Foreseeing from small pieces where a 2-RDM bound needs help: 10 electrons in 8 orbitals of dinitrogen trioxide

Dinitrogen trioxide (N₂O₃, SMILES O=N[N+](=O)[O-], with its heavy atoms numbered from the left). Bond lengths in Å: O1–N2 1.16; N2–N3 1.65; N3–O4, N3–O5 1.18. We keep 10 electrons in 8 localized RHF/6-31G orbitals, and freeze the other 28. Filled in the mean field: 1 = sp(O1), 2 = σ(N2–N3), 3 = sp(N2), 4 = π(O1–N2), 5 = π(N3–O4). Empty: 6 = π*(O1–N2), 7 = π*(O4–N3–O5), 8 = σ*(N2–N3).

H = Σ h_pq E_pq + ½ Σ (pq|rs)(E_pq E_rs − δ_qr E_ps), where E_pq = a_p†a_q + b_p†b_q, and a and b annihilate up and down electrons. Our bounds are for this finite model, defined by these rounded integrals, with h_pq = h_qp, (pq|rs) = (qp|rs) = (rs|pq) and all others zero. Repulsion integrals under 10 were replaced by their mean field. All energies are in millihartree.
h11 = −4481, h22 = −4570, h33 = −4513, h44 = −4397, h55 = −3193, h66 = −4214, h77 = −2951, h88 = −3975, h12 = 22, h13 = 24, h18 = 12, h23 = −199, h28 = −289, h38 = −116, h45 = −17, h46 = 109, h47 = −55, h56 = 65, h57 = 232, h67 = −11
(11|11) = 891, (11|22) = 274, (11|33) = 299, (11|44) = 567, (11|55) = 164, (11|66) = 540, (11|77) = 191, (11|88) = 330, (22|22) = 699, (22|33) = 465, (22|44) = 374, (22|55) = 377, (22|66) = 413, (22|77) = 452, (22|88) = 593, (33|33) = 810, (33|44) = 467, (33|55) = 238, (33|66) = 556, (33|77) = 247, (33|88) = 517, (44|44) = 578, (44|55) = 200, (44|66) = 581, (44|77) = 224, (44|88) = 419, (55|55) = 606, (55|66) = 213, (55|77) = 497, (55|88) = 340, (66|66) = 620, (66|77) = 235, (66|88) = 466, (77|77) = 552, (77|88) = 398, (88|88) = 577
(14|14) = 66, (16|16) = 65, (18|18) = 15, (23|23) = 31, (25|25) = 14, (26|26) = 12, (27|27) = 29, (28|28) = 172, (34|34) = 41, (36|36) = 72, (38|38) = 53, (46|46) = 197, (48|48) = 11, (57|57) = 148, (68|68) = 18, (78|78) = 16
(11|12) = 10, (11|18) = 15, (11|28) = 52, (11|38) = −10, (11|45) = −14, (11|46) = 214, (11|47) = 20, (11|56) = −20, (11|57) = −26, (11|67) = 10, (22|12) = −10, (22|18) = −14, (22|23) = 34, (22|28) = −72, (22|38) = 58, (22|45) = 11, (22|46) = −89, (22|57) = −97, (22|67) = −12, (33|28) = 143, (33|38) = −17, (33|46) = −172, (33|47) = 12, (33|56) = −11, (33|57) = −23, (33|67) = −13, (44|28) = 91, (44|46) = 48, (44|47) = 19, (44|56) = −18, (44|57) = −29, (55|28) = −86, (55|38) = 24, (55|46) = −30, (55|47) = −14, (55|56) = 22, (55|57) = 97, (66|23) = 11, (66|28) = 113, (66|46) = −11, (66|47) = 19, (66|56) = −18, (66|57) = −29, (77|28) = −122, (77|38) = 32, (77|46) = −26, (77|47) = −15, (77|56) = 17, (77|57) = −40, (88|18) = −10, (88|23) = 20, (88|38) = 34, (88|46) = −86, (88|57) = −68, (88|67) = −12
(14|16) = 64, (16|36) = −13, (23|28) = 11, (23|38) = 38, (24|26) = −10, (24|68) = −11, (25|27) = −20, (25|78) = 13, (26|36) = 12, (26|68) = 14, (27|58) = 12, (27|78) = −19, (28|38) = −11, (28|46) = −42, (28|47) = 12, (28|56) = −10, (28|57) = 43, (34|36) = −53, (36|68) = 12, (38|57) = −10, (45|46) = −10, (46|67) = 12, (48|68) = −10

We want to raise a lower bound on the energy E of the lowest singlet. In a large molecule, trying every condition would be too slow. Can small pieces of it, as in the method of increments, tell us which to add? The variational 2-RDM (two-electron reduced density matrix) lower bound, or bootstrap, is a semidefinite program. Its unknowns are the one- and two-body moments (expectation values), and it minimizes ⟨H⟩ under conditions that the true state meets. The moments that it finds, the minimizer, need not be those of any state. They can be taken real, and averaged over spin rotations and the changes of orbitals' signs that leave H unchanged. We start with the sum rules ⟨N⟩ = 10, ⟨E_pq N⟩ = 10⟨E_pq⟩ and ⟨S²⟩ = 0, and with ⟨O†O⟩ ≥ 0 for every O that removes two electrons (the P condition), adds two (Q) or moves one (G). At each step we try several further conditions, and keep the cheapest that gains at least nine tenths as much as the best.

For orbital 1, say, α1 = a1†a1, β1 = b1†b1, α1′ = 1 − α1, n1 = E11, m1 = 2 − n1, S1 is its spin, and z1 and s1 project on zero and single occupation. A configuration lists the number of electrons in each orbital. The upper bound comes from a trial state, here the lowest singlet eigenvector, at −25435.656. Its main configurations, with their weights rounded down, are 22222000 89.5%, 22202200 4.8%, 22220020 2.4%, 20222002 1.2%, 22221010 0.30%, 21221011 0.28%. Numbers are computed in floating point unless they are called proved. Proved bounds are rounded outwards. Unproved energies and gains can be off by 1 in their last digit, as we round them so that they add up. Working uses the printed numbers, an expectation value given without working uses the unrounded moments, and a 0 may be a small number rounded.

We group each empty orbital with the filled one with which it has the largest exchange integral (pq|pq), which gives {1}, {2,8}, {3}, {4,6} and {5,7}. A piece is a few of these groups, with the other orbitals frozen at their mean-field occupations. P, Q and G are exact for two electrons or two holes, so the error starts with pairs of groups. We compare them with the lowest singlet of each such piece that has two to four empty orbitals.
piece | filled orbitals | largest integral that excites both | gap
{2,4,6,8} | σ(N2–N3) and π(O1–N2) | (28|46) = −42 | 1.040
{2,5,7,8} | σ(N2–N3) and π(N3–O4) | (28|57) = 43 | 2.612
{4,5,6,7} | π(O1–N2) and π(N3–O4) | none | 0.167
If these errors simply added, the whole bound's would be 3.819.

Step 1. P, Q and G give −25443.405, which leaves a gap of 7.749. We show a few of the moments, rounded, in units of 10⁻⁴. We mostly pick ones that differ a lot from the trial state's, or that a test below depends on.
moment | meaning | trial state | minimizer
z2 | σ(N2–N3) empty | 140 | 175
m2n8 | holes in σ(N2–N3) times electrons in σ*(N2–N3) | 631 | 791
m3n8 | holes in sp(N2) times electrons in σ*(N2–N3) | 94 | 223
m4n7 | holes in π(O1–N2) times electrons in π*(O4–N3–O5) | 69 | 440
n6n7 | electrons in π*(O1–N2) times electrons in π*(O4–N3–O5) | 69 | 493
S2·S7 | spin correlation of σ(N2–N3) and π*(O4–N3–O5) | 6 | 28
E82² | a pair from σ(N2–N3) to σ*(N2–N3) | −2311 | −2474
Against the trial state, the minimizer changes the terms of H that move no electrons by +11.60. Among the others, it saves most on moving a pair from σ(N2–N3) to σ*(N2–N3) (−2.80), then two electrons from σ(N2–N3) and π(O1–N2) to π*(O1–N2) and σ*(N2–N3) (−2.16), then a pair from sp(N2) to σ*(N2–N3) (−1.90).
With K = n6 + n7 + n8 electrons excited, ⟨K(K − 1)⟩/⟨K⟩ would be 1 for double excitations alone. It is 1.11 in the trial state and 1.77 in the minimizer, whose excitations come in larger bunches.

To find the numbered tests, we scan thousands of simple inequalities at the minimizer, and pick a few that it breaks, favouring short ones with a large estimated gain.

(1) X = α2′ + α3′ − α8 takes integer values, so X(X − 1) ≥ 0.
⟨½X(X − 1)⟩ = ⟨α8 + α2′α3′ − α2′α8 − α3′α8⟩ = 235 + 21 − 208 − 57 = −9, which is impossible. The trial state gives 5.4.

(2) The spin of π*(O4–N3–O5) can couple to σ(N2–N3) only while that holds one electron, and S2·S7 is −¾ in a singlet and ¼ in a triplet. So S2·S7 ≤ ¼ s2.
⟨¼ s2 − S2·S7⟩ = ¼(68) − 28 = −11, which is impossible. The trial state gives 10.6.

Erdahl's T1 condition is ⟨O†O + OO†⟩ ≥ 0 for any sum O of products of three annihilators. The three-body terms cancel. T2 is like T1, but for products of a creator followed by two annihilators. Braces limit O to some orbitals. Doublet or quartet limits O to that spin. We can ask that a few orbitals have a positive reduced density matrix, with only the electron numbers and spins that the other orbitals can complete. Its higher moments are new unknowns, shared with any other condition on those orbitals.
A condition's cost is its number of Lagrange multipliers: one for an equation or inequality, and r(r + 1)/2 for each spin block with r rows, which makes 6304 for P, Q and G. Its gain is the rise in the bound when we add it and solve again. Its gain in its piece is defined in the same way, for the piece made of its own orbitals, with the conditions kept so far that lie there.
condition | cost | gain in its piece | gain
T1 on {2,4,6,8} | 220 | 0.867 | 0.143
quartet T2 on {2,4,6,8} | 300 | 0.867 | 0.417
quartet T2 on {2,5,7,8} | 300 | 2.544 | 2.006
quartet T2 on {4,5,6,7} | 300 | 0.121 | 0.505
density matrix of {2,5,7,8} | 902 | 2.612 | 2.739
density matrix of {4,5,6,7} | 902 | 0.167 | 0.958
We keep the density matrix of {2,5,7,8}, and the gap falls to 5.010.

Step 2.
moment | meaning | trial state | minimizer
m4n7 | holes in π(O1–N2) times electrons in π*(O4–N3–O5) | 69 | 529
m5n7 | holes in π(N3–O4) times electrons in π*(O4–N3–O5) | 1115 | 1168
n6n7 | electrons in π*(O1–N2) times electrons in π*(O4–N3–O5) | 69 | 547
E76 | an electron from π*(O1–N2) to π*(O4–N3–O5) | 60 | 135
E62E84 | electrons from σ(N2–N3) to π*(O1–N2) and from π(O1–N2) to σ*(N2–N3) | −222 | 248
⟨K(K − 1)⟩/⟨K⟩ is 1.68, against 1.11 in the trial state.

The negative eigenvalues of the whole T1 matrix, over spin orbitals, add up to −1253 in those units, with most weight on products of the orbitals 457 (17%), 268 (10%), 278 (6%) and 368 (6%). Those of T2 add up to −7241, led by 6†57 (4%), 6†46 (3%), 4†46 (3%) and 4†28 (3%).

(3) This tests the amplitude for moving an electron from π*(O1–N2) to π*(O4–N3–O5) with the T1 operators u = a4a5a7 and v = a4a5a6, writing (u,v) for ⟨u†v + vu†⟩.
(u,u) = ⟨α4α5α7 + α4′α5′α7′⟩ = ⟨α7 + α4′α5′ − α4′α7 − α5′α7⟩ = 327 + 94 − 135 − 305 = −19, which is already impossible
(v,v) = ⟨α4α5α6 + α4′α5′α6′⟩ = ⟨α6 + α4′α5′ − α4′α6 − α5′α6⟩ = 601 + 94 − 545 − 103 = 47
(u,v) = ⟨a7†a6 − a7†a6α4′ − a7†a6α5′⟩ = 67 − 21 − 14 = 32
For O = 2u − v, (O,O) = 4(−19) + 47 − 4(32) = −157, which is impossible. The trial state gives 59.

(4) X = β4′ + α5′ + β5′ − α7 − β7 takes integer values, so X(X − 1) ≥ 0.
⟨½X(X − 1)⟩ = ⟨α7 + β7 + β4′α5′ + β4′β5′ − β4′α7 − β4′β7 + α5′β5′ − α5′α7 − β5′α7 − α5′β7 − β5′β7 + α7β7⟩ = 327 + 327 + 86 + 94 − 130 − 135 + 273 − 305 − 279 − 279 − 305 + 279 = −47, which is impossible. The trial state gives 9.1.

T2′ extends T2 by letting each of its two squares add its own single annihilators, on any of the same orbitals, to O.
condition | cost | gain in its piece | gain
T1 on {2,4,6,8} | 220 | 0.867 | 0.074
T1 on {4,5,6,7} | 220 | 0.121 | 0.264
quartet T2 on {2,5,7,8} | 300 | 0.000 | 0.000
quartet T2 on {4,5,6,7} | 300 | 0.121 | 0.537
T1 on {3,4,5,6,7} | 875 | 0.172 | 0.396
density matrix of {2,4,6,8} | 902 | 1.040 | 0.641
quartet T2 on {3,4,5,6,7} | 1275 | 0.174 | 0.676
T2′ on {2,5,7,8} | 2928 | 0.000 | 0.000
The last addition has cut the gain of quartet T2 on {2,5,7,8} from 2.006 to 0.000. We keep the density matrix of {2,4,6,8}, and the gap falls to 4.369.

Step 3.
moment | meaning | trial state | minimizer
m2n8 | holes in σ(N2–N3) times electrons in σ*(N2–N3) | 631 | 702
m4n7 | holes in π(O1–N2) times electrons in π*(O4–N3–O5) | 69 | 456
n6n7 | electrons in π*(O1–N2) times electrons in π*(O4–N3–O5) | 69 | 497
E83² | a pair from sp(N2) to σ*(N2–N3) | −737 | −986
E86E78 | electrons from π*(O1–N2) to σ*(N2–N3) and from σ*(N2–N3) to π*(O4–N3–O5) | 2 | 93
⟨K(K − 1)⟩/⟨K⟩ is 1.59, against 1.11 in the trial state.

(5) This tests the amplitude for moving an electron from π*(O1–N2) to π*(O4–N3–O5) with the T1 operators u = a2b6a8, v = a2a7b8 and w = b2a7a8.
(u,u) = ⟨α2β6α8 + α2′β6′α8′⟩ = ⟨α2′ − α2′β6 − α2′α8 + β6α8⟩ = 197 − 37 − 186 + 45 = 19
(v,v) = ⟨α2α7β8 + α2′α7′β8′⟩ = ⟨α2′ − α2′α7 − α2′β8 + α7β8⟩ = 197 − 30 − 164 + 43 = 46
(w,w) = ⟨β2α7α8 + β2′α7′α8′⟩ = ⟨β2′ − β2′α7 − β2′α8 + α7α8⟩ = 197 − 39 − 164 + 27 = 21
(u,v) = ⟨−a7†b8†b6a8⟩ = −20
(u,w) = ⟨−a7†b2†b6a2⟩ = −19
(v,w) = ⟨−a2†b8†b2a8⟩ = −22
For O = u + v + w, (O,O) = 19 + 46 + 21 + 2(−20) + 2(−19) + 2(−22) = −36, which is impossible. The trial state gives 20.5.

From here on, if no candidate gains much, we also try T2′ on one or two pieces of three groups, which we pick by an estimate on the whole molecule.
condition | cost | gain in its piece | gain
quartet T2 on {2,5,7,8} | 300 | 0.000 | 0.000
T1 on {1,2,5,7,8} | 875 | 0.000 | 0.000
T1 on {3,4,5,6,7} | 875 | 0.172 | 0.302
density matrix of {4,5,6,7} | 902 | 0.167 | 1.138
quartet T2 on {3,4,5,6,7} | 1275 | 0.174 | 0.564
T2′ on {2,4,6,8} | 2928 | 0.000 | 0.000
We keep the density matrix of {4,5,6,7}, and the gap falls to 3.231.

Step 4.
moment | meaning | trial state | minimizer
m2n6 | holes in σ(N2–N3) times electrons in π*(O1–N2) | 58 | 137
m3n8 | holes in sp(N2) times electrons in σ*(N2–N3) | 94 | 183
n6n8 | electrons in π*(O1–N2) times electrons in σ*(N2–N3) | 63 | 175
E64 | an electron from π(O1–N2) to π*(O1–N2) | −325 | −340
E83² | a pair from sp(N2) to σ*(N2–N3) | −737 | −918
Against the trial state, the minimizer changes the terms of H that move no electrons by +7.14. Among the others, it saves most on moving an electron from π(O1–N2) to π*(O1–N2) (−1.13), then a pair from sp(N2) to σ*(N2–N3) (−0.96), then a pair from σ(N2–N3) to σ*(N2–N3) (−0.92).
⟨K(K − 1)⟩/⟨K⟩ is 1.28, against 1.11 in the trial state.

The negative eigenvalues of T1 add up to −462, led by 278 (10%), 238 (9%), 578 (8%) and 466 (7%). Those of T2 add up to −3491, led by 4†38 (3%), 3†24 (2%), 3†28 (2%) and 4†28 (2%).

condition | cost | gain in its piece | gain
T1 on {4,5,6,7} | 220 | 0.000 | 0.000
quartet T2 on {2,5,7,8} | 300 | 0.000 | 0.000
T1 on {1,2,5,7,8} | 875 | 0.000 | 0.002
quartet T2 on {3,4,5,6,7} | 1275 | 0.000 | 0.026
T2′ on {1,2,4,6,8} | 10455 | 0.021 | 0.042
T2′ on {2,3,5,7,8} | 10455 | 0.128 | 0.763
We keep T2′ on {2,3,5,7,8}, and the gap falls to 2.468.

Step 5.
moment | meaning | trial state | minimizer
n8 | electrons in σ*(N2–N3) | 392 | 434
m3n8 | holes in sp(N2) times electrons in σ*(N2–N3) | 94 | 164
n6n8 | electrons in π*(O1–N2) times electrons in σ*(N2–N3) | 63 | 156
E64 | an electron from π(O1–N2) to π*(O1–N2) | −325 | −336
E62E84 | electrons from σ(N2–N3) to π*(O1–N2) and from π(O1–N2) to σ*(N2–N3) | −222 | −111

condition | cost | gain in its piece | gain
quartet T2 on {2,4,6,8} | 300 | 0.000 | 0.000
quartet T2 on {2,5,7,8} | 300 | 0.000 | 0.000
quartet T2 on {4,5,6,7} | 300 | 0.000 | 0.000
T1 on {2,3,4,6,8} | 875 | 0.301 | 0.088
quartet T2 on {1,2,5,7,8} | 1275 | 0.000 | 0.012
quartet T2 on {2,3,5,7,8} | 1275 | 0.000 | 0.000
T2′ on {1,2,4,6,8} | 10455 | 0.021 | 0.030
T2′ on {1,4,5,6,7} | 10455 | 0.000 | 0.034
T2′ on {2,3,4,6,8} | 10455 | 0.513 | 0.456
T2′ on {2,4,5,6,7,8} | 30201 | 0.555 | 0.576
We keep T2′ on {2,4,5,6,7,8}, and the gap falls to 1.892.

Step 6.
moment | meaning | trial state | minimizer
n8 | electrons in σ*(N2–N3) | 392 | 429
m3n8 | holes in sp(N2) times electrons in σ*(N2–N3) | 94 | 162
n6n8 | electrons in π*(O1–N2) times electrons in σ*(N2–N3) | 63 | 137
E64 | an electron from π(O1–N2) to π*(O1–N2) | −325 | −337
E83² | a pair from sp(N2) to σ*(N2–N3) | −737 | −872

The negative eigenvalues of T1 add up to −149, led by 466 (17%), 366 (15%), 288 (7%) and 446 (6%). Those of T2 add up to −1497, led by 3†34 (4%), 3†36 (4%), 4†38 (3%) and 6†46 (3%).

condition | cost | gain in its piece | gain
T1 on {2,5,7,8} | 220 | 0.000 | 0.000
quartet T2 on {4,5,6,7} | 300 | 0.000 | 0.000
T1 on {2,3,4,6,8} | 875 | 0.301 | 0.104
quartet T2 on {2,3,5,7,8} | 1275 | 0.000 | 0.000
T1 on {2,4,5,6,7,8} | 2695 | 0.000 | 0.000
T2′ on {2,4,6,8} | 2928 | 0.000 | 0.000
T2′ on {1,2,4,6,8} | 10455 | 0.021 | 0.019
T2′ on {1,4,5,6,7} | 10455 | 0.000 | 0.028
T2′ on {2,3,4,6,8} | 10455 | 0.513 | 0.408
We keep T2′ on {2,3,4,6,8}, and the gap falls to 1.484.

At four of the six steps, a condition with the largest gain in its piece also gained most in the whole. These six additions cost 53817. Leaving out each addition in turn would lose 0.024, 0.017, 0.045, 0.130, 0.528 and 0.408. For comparison, P, Q and G would leave 2.973 with all of T1 at a cost of 15792, or 0.234 with all of T2′ at a cost of 164856.

For the conditions that we kept, the Lagrange multipliers write H as a constant plus terms with nonnegative expectation values (a sum-of-squares certificate, too long to print). Rounding them and the trial state, checking in exact arithmetic and rounding the result outwards proves −25437.141 ≤ E ≤ −25435.656.
Evaluating the certificate in the trial state shows where the remaining gap is, rounded so as to add up: 0.021 in P, 0.112 in Q, 0.440 in G, 0.028 in the density matrix of {2,5,7,8}, 0.015 in the density matrix of {2,4,6,8}, 0.037 in the density matrix of {4,5,6,7}, 0.193 in T2′ on {2,3,5,7,8}, 0.420 in T2′ on {2,4,5,6,7,8} and 0.218 in T2′ on {2,3,4,6,8}.